The 4pσ level of NH⁷⁺ at R = 5 bohr

An electron in ℝ³ has H = −½Δ − 7/r_A − 1/r_B in atomic units, with A and B fixed 5 apart. In ξ = (r_A+r_B)/5 and η = (r_B−r_A)/5, 4pσ has axial angular momentum m = 0, 2 nodes in ξ and one node in η. We enclose the 4pσ eigenvalue E.

Bounds are rounded outwards (lower ones down, upper ones up). Gaps and percentages come from the printed numbers, unless stated otherwise.

At R = 0 the level is the 4p state of charge 8, at −2. 3sσ and 4pσ never cross, so at large R they end at −49/18 (n = 3 on A) and −49/32 (n = 4 on A), 4pσ with parabolic numbers n₁ = 2, n₂ = 1. The multipole series −49/32 − 1/R + 6/(7R²) + 72/(49R³) estimates −1.6852, without proof.

With E = −(2/25)p², 2r_Ar_B(H−E) splits into
X = −∂(ξ²−1)∂ + p²(ξ²−1) − 40ξ on ξ > 1 and Y = −∂(1−η²)∂ + p²(1−η²) − 30η on |η| < 1.
Let α be X's third eigenvalue, and β Y's second. Both grow with p, and they cancel at the p of 4pσ. So any p and λ with α ≥ λ ≥ −β prove E ≥ −(2/25)p², and the reverse inequalities prove the reverse.

For a lower bound take p = 4.62 and λ = −2.1, and put ν = 40/2p = 1000/231 and x = 9.24(ξ−1). Expand in Laguerre functions, f = e^(−x/2) Σ cₖLₖ(x). X is the diagonal 18.48(k+1/2) − ν(ν−1) − 40, plus D†D with D = x d/dx + x/2 − 769/231. D†D is a sum of squares that link neighbouring k. Dropping the squares that reach k ≥ 4 can only lower X + 2.1. It leaves a diagonal tail ≥ 30.8 and this form, exact in the proof and rounded here:
−43.07c₀² − 24.59c₁² − 6.111c₂² + 12.37c₃² + (3.329c₀ + c₁)² + (2.329c₁ + 2c₂)² + (1.329c₂ + 3c₃)².
Gaussian elimination, here and below on the exact form, gives the pivots −32.0 (c₀), −17.8 (c₁), 0.873 (c₂), 3.15 (c₃). Each negative one counts an eigenvalue under λ, and with 2 negative pivots, α ≥ −2.1.

On series Σ (2l+1)uₗPₗ(η) of Legendre polynomials, Y − 2.1 has the form Σ [(2l+1)(l²+l−32.1)uₗ² + 30(l+1)(uₗ−uₗ₊₁)² + 21.3444(l+1)(l+2)(uₗ−uₗ₊₂)²/(2l+3)]. Dropping the squares that reach l ≥ 9 leaves a tail ≥ 57.9 and this symmetric 9×9 band matrix:
l | diagonal | to l+1 | to l+2 | pivot
0 | 12.13 | −30 | −14.23 | 12.1
1 | 25.31 | −60 | −25.61 | −48.9
2 | 70.32 | −90 | −36.59 | 239
3 | 142.3 | −120 | −47.43 | 149
4 | 255.9 | −150 | −58.21 | 144
5 | 423.3 | −180 | −68.96 | 156
6 | 656.6 | −210 | −79.69 | 210
7 | 877.5 | −240 | – | 349
8 | 998.0 | – | – | 590
With one negative pivot, β ≥ 2.1 and E ≥ −(2/25)(4.62)² ≥ −1.708.

For an upper bound keep every square, but set the coefficients with k ≥ 4 or l ≥ 9 to zero, which can only raise α and β. At p = 4.59, λ = −2.3 and ν = 2000/459, X + 2.3 gives
−43.15c₀² − 24.79c₁² − 6.429c₂² + 11.93c₃² + (3.357c₀ + c₁)² + (2.357c₁ + 2c₂)² + (1.357c₂ + 3c₃)² + (0.3573c₃)²,
with pivots −31.9 (c₀), −17.9 (c₁), 0.657 (c₂), −4.19 (c₃), so α < −2.3. Y − 2.3 gives Σ [(2l+1)(l²+l−32.3)uₗ² + 30(l+1)(uₗ−uₗ₊₁)² + 21.0681(l+1)(l+2)(uₗ−uₗ₊₂)²/(2l+3)]:
l | diagonal | to l+1 | to l+2 | pivot
0 | 11.75 | −30 | −14.05 | 11.7
1 | 24.38 | −60 | −25.28 | −52.2
2 | 68.66 | −90 | −36.12 | 228
3 | 140.0 | −120 | −46.82 | 144
4 | 252.9 | −150 | −57.46 | 135
5 | 419.6 | −180 | −68.07 | 134
6 | 652.2 | −210 | −78.65 | 117
7 | 962.8 | −240 | – | −76.2
8 | 1363 | – | – | 4214
With 2 negative pivots, β < 2.3 and E < −1.685.

Keeping N Laguerre and L Legendre terms, and tuning p, gives these bounds on E. The spreads are the distances between the two bounds on α, and on β, at the true p.
N | L | α spread | β spread | lower | upper | gap/(−E) | time
0 | 0 | – | – | −4.24 | none | – | 5 ms
4 | 3 | 0.004 | 39 | −2.99 | −1.13 | 110% | 7 ms
4 | 5 | 0.004 | 9 | −1.89 | −1.54 | 21% | 7 ms
4 | 7 | 0.004 | 2 | −1.764 | −1.679 | 5.0% | 7 ms
4 | 9 | 0.004 | 0.07 | −1.6960 | −1.6931 | 0.17% | 7 ms
4 | 11 | 0.004 | 0.0007 | −1.69364 | −1.69345 | 0.011% | 8 ms
5 | 13 | 1×10⁻⁵ | 3×10⁻⁶ | −1.69350859 | −1.69350797 | 3.7×10⁻⁵% | 8 ms
6 | 15 | 1×10⁻⁷ | 6×10⁻⁹ | −1.6935081481 | −1.6935081419 | 3.7×10⁻⁷% | 8 ms
The first row, with no squares, solves 10p + 20/p − 400/p² = 68. With long cuts but one whole group of squares omitted, the bound is −3.05 without 30(1−η) (80% too low), −2.31 without p²(1−η²) (36% too low) and −1.93 without D†D (14% too low). The estimate −1.6852 was 0.49% too high.

Uncertified, the eigenfunctions of X and Y for 4pσ have ⟨ξ⟩ = 1.545, ⟨ξ²⟩ = 2.588, ⟨η⟩ = 0.712 and ⟨η²⟩ = 0.548. So ⟨1/r_A⟩ = (2/5)(1.545 + 0.712)/(2.588 − 0.548) = 0.443, ⟨1/r_B⟩ = (2/5)(1.545 − 0.712)/(2.588 − 0.548) = 0.163. Their unrounded values give ⟨−½Δ⟩ = 1.57 and, by the virial theorem, dE/dR = 0.025.

Stretching NH⁷⁺ in 4pσ, cuts that reach a gap of 0.01% before rounding give:
R | p | N | L | E
2.5 | 2.4 | 5 | 8 | [−1.7945, −1.7942]
5 | 4.6 | 5 | 11 | [−1.6936, −1.6935]
8 | 7.2 | 4 | 13 | [−1.6416, −1.6414]
12 | 11 | 4 | 15 | [−1.6082, −1.6080]
20 | 18 | 4 | 19 | [−1.5791, −1.5789]
40 | 35 | 4 | 26 | [−1.5558, −1.5556]